Random pinning in a harmonic two-leg ladder: the zero-point energy

Atoms of mass 1 on the infinite two-leg ladder have one displacement x each. A site has 2 leg bonds and 1 rung bond. A bond costs ½K(x_i − x_j)², with K = 1 (leg) and 1 (rung), and each site has a tether ½x². Independently, with probability 1/2, each tether has its stiffness multiplied by 16.
Bound the quantum ground-state energy per atom, e, with ħ = 1.

Bounds and ranges, including those in percent, are rounded outwards (lower ends down, upper ends up). Gaps and other percentages come from the printed bounds.

Let ξ = 1 or 16 be the factor on a tether's stiffness, so that ξ_k = ⟨ξᵏ⟩ = 17/2, 257/2, 4097/2, 65537/2. With D the force-constant matrix in mass-weighted coordinates, e = ½ tr √D per atom. This is 0.972603 to 0.972604 if every ξ = 1, and 2.177172 to 2.177173 if every ξ = 16. It is jointly concave in the ξ's and, as a trace norm, jointly convex in their square roots. By Jensen's inequality, the uniform crystal with ξ = 17/2 gives e ≤ 1.691, and that with ξ = 25/4 = ⟨√ξ⟩² gives e ≥ 1.513. Raising one ξ lowers D^(−1/2), and with it the slope of e in any other, so e is also concave in the probability. Two pure domains thus give e ≥ 1/2 × 0.972603 + 1/2 × 2.177172 ≥ 1.574.

At most μ₀ = 1 mode per atom can have ω > 0. The moments μ_k = tr Dᵏ per atom are sums over closed walks on the atoms. Staying has the weight (3 + ξ)/m, and stepping along a bond −K/m. Using one tether j times brings a factor ξ_j:
μ₁ = 3 + ξ₁ = 23/2
μ₂ = 12 + 6ξ₁ + ξ₂ = 383/2
μ₃ = 54 + 36ξ₁ + 9ξ₂ + ξ₃ = 3565
μ₄ = 262 + 216ξ₁ + 66ξ₂ + 6ξ₁² + 12ξ₃ + ξ₄ = 68363

Now 2e sums ω over the modes, and μ_k sums ω²ᵏ. By Hölder's inequality, e ≤ ½√(μ₀μ₁) ≤ 1.6956 and e ≥ ½√(μ₁³/μ₂) ≥ 1.4090. Polynomials that are nonnegative for ω ≥ 0 and have no odd power beyond ω, summed over the modes, do better:
(ω − 2)²(ω − 4)²(ω² + 12ω + 44) = ω⁶ − 48ω⁴ + 1200ω² − 3456ω + 2816 ≥ 0, so 6912e ≤ 2816μ₀ + 1200μ₁ − 48μ₂ + μ₃, or e ≤ 1.5899.
ω(ω − 3)²(ω − 4)²(61ω³ + 854ω² + 4309ω + 8232) = 61ω⁸ − 3194ω⁶ + 64621ω⁴ − 762480ω² + 1185408ω ≥ 0, so 2370816e ≥ 762480μ₁ − 64621μ₂ + 3194μ₃ − 61μ₄, or e ≥ 1.5227.

Such polynomials with n double roots need the moments up to μ_2n, and the best roots are Gauss nodes. The moments are exact, from an expansion in the fluctuations of ξ with the listed number of terms.
n | μ_2n/μ_(2n−1) | terms | e ≥ | e ≤ | gap/upper bound | seconds from n − 1 to n
2 | 19.2 | 15 | 1.5600 | 1.5829 | 1.4% | 0.001
3 | 19.5 | 39 | 1.5731 | 1.5804 | 0.46% | 0.002
4 | 19.6 | 94 | 1.57799 | 1.57934 | 0.085% | 0.002
5 | 19.8 | 216 | 1.57876 | 1.57927 | 0.032% | 0.003
6 | 19.9 | 479 | 1.579126 | 1.579227 | 0.0064% | 0.003
8 | 20.1 | 2183 | 1.579210 | 1.579222 | 0.00076% | 0.009
9 | 20.2 | 4544 | 1.579216 | 1.579222 | 0.00038% | 0.02
In all, 1.579216 ≤ e ≤ 1.579222.

The random mixture lies 0.274% to 0.276% above two pure domains. At other probabilities, with n = 15:
probability | μ₁ | μ₂ | e ≥ | e ≤ | excess over domains
0.1 | 5.5 | 53.5 | 1.094764 | 1.094765 | 0.155% to 0.156%
0.25 | 7.75 | 105.25 | 1.277171 | 1.277172 | 0.268% to 0.270%
0.75 | 15.25 | 277.75 | 1.879133 | 1.879134 | 0.165% to 0.166%
0.9 | 17.5 | 329.5 | 2.058168 | 2.058169 | 0.070% to 0.071%